Quantum Max Cut on a graph with 10 vertices and 16 edges, with weights

On 10 qubits, hᵢⱼ = (1 − SWAPᵢⱼ)/2 projects on a singlet. Bound the top eigenvalue λ of Σ w hᵢⱼ over the 16 edges:
w = 3 on 5–7
w = 2 on 2–5, 3–4, 3–10, 4–7, 5–6, 6–10, 7–8
w = 1 on 1–2, 1–3, 2–3, 4–5, 6–7, 8–9, 8–10, 9–10

Bounds are rounded outwards (lower ones down, upper ones up). Percentages come from the printed bounds, and the share of λ that the matching achieves is rounded down.

Any state's score bounds λ from below. A maximum cut, {1,4,5,8,10} | {2,3,6,7,9}, misses 2–3, 4–5, 6–7, 8–10, and scores 21/2 as a product state. Singlets on the matching 1–2, 3–4, 5–7, 6–10, 8–9 leave 1/4 on the other edges, and score 9 + 16/4 = 13.

From above, a star of d edges has Σh ≤ (d+1)/2, so the positive parts of 2⟨h⟩ − 1 form a fractional matching. Its dual, yᵢ + yⱼ ≥ w with y = 3/2 on {4,5,7,10}, 1 on {8} and 1/2 on {1,2,3,6} (0 elsewhere), gives λ ≤ (25 + 9)/2 = 17.

Squares of Hermitian operators are nonnegative, and expand by h² = h and {hᵢⱼ, hᵢₖ} = (hᵢⱼ + hᵢₖ − hⱼₖ)/2. Images are under (1 9)(2 8)(3 10)(4 6)(5 7).
  (7 − 4(h₁,₂ + h₂,₅) − 2h₂,₃)² = 49 − 28(h₁,₂ + h₂,₅) − 16h₂,₃ − 4(h₁,₃ + h₃,₅) − 8h₁,₅, weight 5, 2 images
  (9 − 2h₁,₃ − h₂,₃ − 6h₃,₄ − 4h₃,₁₀)² = 81 − 21h₁,₃ − 11h₂,₃ − 51h₃,₄ − 38h₃,₁₀ − h₁,₂ − 6h₁,₄ − 4h₁,₁₀ − 3h₂,₄ − 2h₂,₁₀ − 12h₄,₁₀, weight 6, 2 images
  (4 − 3h₃,₄ − h₄,₅ − 2h₄,₇)² = 16 − 10.5h₃,₄ − 4.5h₄,₅ − 8h₄,₇ − 1.5h₃,₅ − 3h₃,₇ − h₅,₇, weight 15, 2 images
  (10 − 5(h₂,₅ + h₅,₆ + h₅,₇) − h₄,₅)² = 100 − 47.5(h₂,₅ + h₅,₆ + h₅,₇) − 11.5h₄,₅ − 2.5(h₂,₄ + h₄,₆ + h₄,₇) − 12.5(h₂,₆ + h₂,₇ + h₆,₇), weight 7, 2 images
  (3 − 2(h₁,₂ + h₁,₃ + h₂,₃))² = 9 − 6(h₁,₂ + h₁,₃ + h₂,₃), weight 15, 2 images
The weighted sum is ≥ 0, with constant 2×5×49 + 2×6×81 + 2×15×16 + 2×7×100 + 2×15×9 = 3612. Dropping non-edges, each coefficient of −h should reach 236w:
  1–2, 8–9: 5×28 + 6×1 + 15×6 = 236
  1–3, 9–10: 5×4 + 6×21 + 15×6 = 236
  2–3, 8–10: 5×16 + 6×11 + 15×6 = 236
  2–5, 7–8: 5×28 + 7×47.5 = 472.5
  3–4, 6–10: 6×51 + 15×10.5 = 463.5, short by 8.5 each
  3–10: 2×6×38 = 456, short by 16
  4–5, 6–7: 15×4.5 + 7×11.5 + 7×12.5 = 235.5, short by 0.5 each
  4–7, 5–6: 15×8 + 7×2.5 + 7×47.5 = 470, short by 2 each
  5–7: 2×15×1 + 2×7×47.5 = 695, short by 13
Since h ≤ 1, λ ≤ (3612 + 51)/236 < 15.5212.

Diagonalization certifies 14.21266 ≤ λ ≤ 14.21267. Measured from the lower end, the stars are 20% off and these squares 9.2%. At level k of a hierarchy, a semidefinite program finds the best sum of squares of degree-k polynomials in Paulis or swaps:
  Pauli level 1 (25 moments): λ ≤ 19.0001, 34% off
  swap level 1 (355 moments): λ ≤ 14.4926, 2.0% off
  Pauli level 2 (355 moments, 0.2 s): λ ≤ 14.2672, 0.38% off
  swap level 1 plus products of two edges (1276 moments, 2 s): λ ≤ 14.21267, <0.001% off

Uncertified ⟨h⟩ at swap level 1 (in brackets, the top eigenstate), for one edge of each symmetry class: 0.75 (0.79) on 1–2, 0.46 (0.47) on 1–3, 0.23 (0.16) on 2–3, 0.68 (0.66) on 2–5, 0.80 (0.81) on 3–4, 0.57 (0.56) on 3–10, 0.17 (0.13) on 4–5, 0.58 (0.55) on 4–7, 0.62 (0.64) on 5–7.

Total spin 5 scores 0. For each lower total spin S, the top eigenvalue, and its bound from swap level 1 with ⟨hS²⟩ = S(S+1)⟨h⟩ imposed:
  S = 4, irrep [9,1], dimension 10 − 1 = 9: x/2 ≈ 5.840, where x⁴ − 26x³ + 219x² − 648x + 510 = 0; bound 5.840
  S = 3, irrep [8,2], dimension 45 − 10 = 35: 10.231; bound 10.320
  S = 2, irrep [7,3], dimension 120 − 45 = 75: 12.306; bound 12.875
  S = 1, irrep [6,4], dimension 210 − 120 = 90: 13.671; bound 14.154
  S = 0, irrep [5,5], dimension 252 − 210 = 42: 14.213; bound 14.467
Only S = 0 has a bound reaching λ.

By the printed squares alone, the matching achieves 13/15.5212 ≥ 83.7% of λ.